Frustrated O(8) quantum rotors on the lattice of corner-sharing octahedra

Each site of the infinite lattice of corner-sharing octahedra (the anion sites of a cubic perovskite) has a unit vector n with 8 components, whose squared angular momentum L² has levels l(l + 6). A site has 8 neighbours.
H = ½ Σ L_i² + 16 Σ_⟨ij⟩ n_i·n_j.
Bound the ground-state energy per site, e.

Bounds are rounded outwards (lower ones down, upper ones up). Gaps come from the printed bounds.

Write the coupling as −64n·γn, where the matrix γ has −1/8 on bonds. Since (Σ n)² ≥ 0 on each triangle, −1 ≤ γ ≤ 1/2, and dropping L² gives e ≥ −32. Next give each bond the share |γ_ij| of its ends' kinetic energy. Its ground state is rotation invariant, and there it is |γ_ij| times the pendulum L² − 128 cos θ, with cos θ = −n_i·n_j, which is tridiagonal on the zonal harmonics C_l, since cos θ C_l = ((l + 6)C_(l+1) + l C_(l−1))/(2l + 6). Its off-diagonal entries are negative, so putting any positive numbers in place of the C_l bounds it by the least ratio of a row's value to its C_l. Successive ratios C_l/C_(l−1) = 0.625, 0.55, 0.485, 0.429, 0.382, 0.344, 0.329, 0.421, 1, 1, … give at least −80.24. The shares add up to ½ per site, so e ≥ −40.120.

Completing a square gives L_i² ≥ div F_i − F_i² for any tangent field F_i. For a matrix B = b(γ), let F_i be the part of (Bn)_i tangent to the sphere, and s = n_i·(Bn)_i. Then L_i² ≥ 7(B_ii − s) + s² − (Bn)_i², and s² − 7s ≥ −49/4. What is left of H is a quadratic form in unit vectors, which its extreme eigenvalue bounds, so
e ≥ (7/2) tr b − 49/8 − ½ max(b² + 128γ),
with the trace taken per site and the maximum over −1 ≤ γ ≤ 1/2. Closed walks give tr γ² = 8/8² = 1/8, tr γ³ = −16/8³ = −1/32, tr γ⁴ = 168/8⁴, tr γ⁵ = −720/8⁵ and tr γ⁶ = 5408/8⁶, while tr γ = 0.
b = 6.4 − 7.69γ has tr b = 6.4 and b² + 128γ = 40.96 + 29.568γ + 59.1361γ² ≤ 70.529, so e ≥ −18.990.
b = 7.91 − 9.6γ − 6.31γ² has tr b = 7.12125 and b² + 128γ = 62.5681 − 23.872γ − 7.6642γ² + 121.152γ³ + 39.8161γ⁴ ≤ 66.349, so e ≥ −14.376.
b = 8.06 − 8.55γ − 7.85γ² − 5.14γ³ has tr b ≈ 7.23938 and b² + 128γ = 64.9636 − 9.826γ − 53.4395γ² + 51.3782γ³ + 149.5165γ⁴ + 80.698γ⁵ + 26.4196γ⁶ ≤ 65.393, so e ≥ −13.484.
The spherical model's b = √(64 − 128γ) has tr b ≥ 7.4050 by Gauss quadrature, so e ≥ −12.208.

From above, independent rotors with |ψ|² = exp(κ cos θ), about axes that sum to zero on each triangle, have ⟨cos θ⟩ = m(κ) = I₄(κ)/I₃(κ) and energy (7/8)κm − 32m². At κ = 12, m = 0.74098 and e ≤ −9.789. If |ψ|² is the distribution of the directions of correlated Gaussian vectors, the bound is only −6.927.

The table collects the lower bounds, by the degree of b. Gaps to −9.789 are relative to the best trial state's |e|, 9.789.
method | e ≥ | gap | seconds
single bonds | −40.120 | 310% | –
degree 1 | −18.990 | 94% | 0.006
degree 2 | −14.376 | 47% | 0.01
degree 3 | −13.484 | 38% | 0.01
degree 5 | −12.650 | 29% | 0.03
degree 8 | −12.346 | 26% | 0.2
square root | −12.208 | 25% | 0.2
So −12.208 ≤ e ≤ −9.789. Second-order perturbation theory gives −(4 × 256)/56 ≈ −18.286, below the proved floor.

With the coupling scaled, and the better lower bound's gap relative to the size of the upper bound:
factor | e ≥ (bonds) | e ≥ (square root) | e ≤ | state | gap
1/8 | −1.920 | −0.287 | −0.225 | Gaussian | 28%
1/4 | −5.968 | −1.053 | −0.834 | Gaussian | 26%
1/2 | −16.25 | −3.80 | −2.77 | Gaussian | 37%
2 | −92.56 | −33.48 | −30.15 | product | 11%
4 | −204.24 | −82.29 | −77.73 | product | 5.9%
16 | −916.80 | −414.46 | −405.70 | product | 2.2%